Ising model on the two-layer bcc(110) film, with J₁, J₁′, J₂, Y and h

The infinite two-layer bcc(110) film consists of the integer points (x, y, z) with z = 0 or 1 and x + y + z even, with metric R² = x² + 2y² + 2z². Each site has a spin σ = ±1, and H = Σ J σᵢσⱼ + Σ Y σᵢσⱼσₖσₗ − Σ h σᵢ, counting each pair once, with couplings labelled by symmetry class. Y acts on every image of the tetrahedron (0,0,0), (1,1,0), (1,0,1), (0,1,1) (1 per site).

class | R² | example | pairs per site
1 | 3 | (0,0,0) to (1,1,0), Δz = 0 | 2
1′ | 3 | (0,0,0) to (1,0,1), Δz = ±1 | 1
2 | 4 | (0,0,0) to (0,1,1), Δz = ±1 | 1

Bound the ground-state energy per site, E₀, for (J₁, J₁′, J₂, Y, h) = (3, 2, 1, 1, 19), (3, 1, 2, 1, 1) and (−5, 2, −1, 1, 3).

With spatial averages M = ⟨σ⟩, C = ⟨σᵢσⱼ⟩ and U = ⟨σᵢσⱼσₖσₗ⟩, the energy per site is E = 2J₁C₁ + J₁′C₁′ + J₂C₂ + YU − hM. An inequality that holds in every state of a small cluster can be averaged over all the cluster's symmetry images. That makes it a linear constraint on these moments in any configuration, periodic or not. Below, a, b, c, … are the values on a cluster's sites, in order, and brackets give the classes of their pairs. Each step adds a constraint that the last optimum violates, and minimizes E again. The steps were picked from a wider search, with the final certificate known.

For (3, 2, 1, 1, 19), E = −19M + 6C₁ + 2C₁′ + C₂ + U. Term by term, E ≥ −29 at the moments (M, C₁, C₁′, C₂, U) = (1, −1, −1, −1, −1).
On the pair a (0,0,0), b (1,1,0) [in class 1], L₁ = ⟨(1−a)(1−b)⟩ = 1 − 2M + C₁ ≥ 0. It was −2 at the last optimum; now linear programming gives E ≥ −17 at (1, 1, −1, −1, −1).
On (0,0,0), (1,0,1) [in class 1′], L₂ = ⟨(1−a)(1−b)⟩ = 1 − 2M + C₁′ ≥ 0. It was −2; now E ≥ −13 at (1, 1, 1, −1, −1).
On (0,0,0), (0,1,1) [in class 2], L₃ = ⟨(1−a)(1−b)⟩ = 1 − 2M + C₂ ≥ 0. It was −2; now E ≥ −11 at (1, 1, 1, 1, −1).
On the tetrahedron a (0,0,0), b (1,1,0), c (1,0,1), d (0,1,1) [ab, cd in class 1; ac, bd in 1′; ad, bc in 2; abcd in U], ⟨(1−a)(1−b)(1+c)(1+d) + (1+a)(1+b)(1−c)(1−d)⟩ = 2 + 4C₁ − 4C₁′ − 4C₂ + 2U, so L₄ = 1 + 2C₁ − 2C₁′ − 2C₂ + U ≥ 0. It was −2; now E ≥ −21/2 at (1/2, 0, 0, 0, −1).
The certificate is E + 21/2 = (11/2)L₁ + (5/2)L₂ + (3/2)L₃ + (1/4)L₄ + (3/4)(1 + U), in which no term is negative. From above, a search of periodic cells suggests σ = −1 only where 2x + z ≡ 0 mod 4 (4-site cell). Per cell 4 of 8, 2 of 4 and 2 of 4 pairs are antiparallel, which matches the optimum, so E₀ = −21/2.
Relative to the ordering energy (a uniformly random configuration’s energy minus this one’s), 21/2, the gap went 176%, 62%, 24%, 4.8%, 0, and dropping one constraint reopens it to 38% (L₁), 43% (L₂), 24% (L₃) or 4.8% (L₄). For general couplings the multipliers are (8J₁ + 2J₁′ + 2J₂ − h)/2 on L₁, (h − 4J₁ − 2J₂)/2 on L₂, (h − 4J₁ − 2J₁′)/2 on L₃, (h − 4J₁ − 2J₁′ − 2J₂)/4 on L₄ and (4J₁ + 2J₁′ + 2J₂ + 4Y − h)/4 on (1 + U). Varying J₁′ alone, the proof holds for 1/2 ≤ J₁′ ≤ 5/2. Below 1/2 the structure is beaten by σ = +1 everywhere, with moments (1, 1, 1, 1, 1).

For (3, 1, 2, 1, 1), E = −M + 6C₁ + C₁′ + 2C₂ + U. With L₁ to L₄, E ≥ −10 at (0, −1, −1, −1, −1).
On (0,0,0), (1,1,0), (1,0,1) [ab in 1; ac in 1′; bc in 2], ⟨(a+b+c)²⟩ = 3 + 2C₁ + 2C₁′ + 2C₂ ≥ 1, as the sum is odd, so L₅ = 1 + C₁ + C₁′ + C₂ ≥ 0. It was −2; now E ≥ −6 at (0, −1, 1, −1, 1).
The certificate is E + 6 = (1/2)L₁ + L₄ + 3L₅ + (1/2)(1 + C₁) + (1 + C₂). Take σ = −1 only where y ≡ 0 mod 2 (4-site cell). Per cell 8 of 8, 0 of 4 and 4 of 4 pairs are antiparallel, which matches the optimum, so E₀ = −6.
Relative to the ordering energy, 6, the gap went 67%, 0, and dropping one constraint reopens it to 33% (L₄) or 67% (L₅). Dropping just L₁ costs nothing. As C₁′ = 1 + L₅ − (1 + C₁) − (1 + C₂), and C₁′ ≤ 1 always, any configuration within ε of E₀ has 1 − 2ε ≤ C₁′ ≤ 1.

For (−5, 2, −1, 1, 3), E = −3M − 10C₁ + 2C₁′ − C₂ + U. With L₁ to L₅, E ≥ −14 at (0, 1, −1, 1, −1).
On the sites of L₅, (a−b+c)² ≥ 1 gives L₆ = 1 − C₁ + C₁′ − C₂ ≥ 0. It was −2; now E ≥ −51/4 at (3/4, 1, 1/2, 1/2, −1).
On the sites of L₄, ⟨(1−a)(1+b)(1+c)(1−d) + (1+a)(1−b)(1−c)(1+d)⟩ = 2 − 4C₁ − 4C₁′ + 4C₂ + 2U, so L₇ = 1 − 2C₁ − 2C₁′ + 2C₂ + U ≥ 0. It was −2; now E ≥ −11 at (1, 1, 1, 1, 1).
The certificate is E + 11 = (3/2)L₂ + (1/8)L₄ + (5/2)L₆ + (7/8)L₇ + 6(1 − C₁). Take σ = +1 everywhere. Per cell 0 of 4, 0 of 2 and 0 of 2 pairs are antiparallel, which matches the optimum, so E₀ = −11.
Relative to the ordering energy, 11, the gap went 27%, 16%, 0, and dropping one constraint reopens it to 27% (L₆) or 16% (L₇). Dropping just L₂ or L₄ costs nothing. For general couplings the multipliers are h/2 on L₂, (h − 2J₁′ − 2J₂)/8 on L₄, (2J₁′ + 4Y − h)/2 on L₆, (2J₁′ + 2J₂ + 8Y − h)/8 on L₇ and h − 2J₁ − 2J₁′ − J₂ − 4Y on (1 − C₁). Varying h alone, the proof holds for 2 ≤ h ≤ 8. Below 2 the structure is beaten by σ = −1 only where z ≡ 0 mod 2 (2-site cell), with moments (0, 1, −1, −1, 1).

The searches whose results were kept took 0.6 s.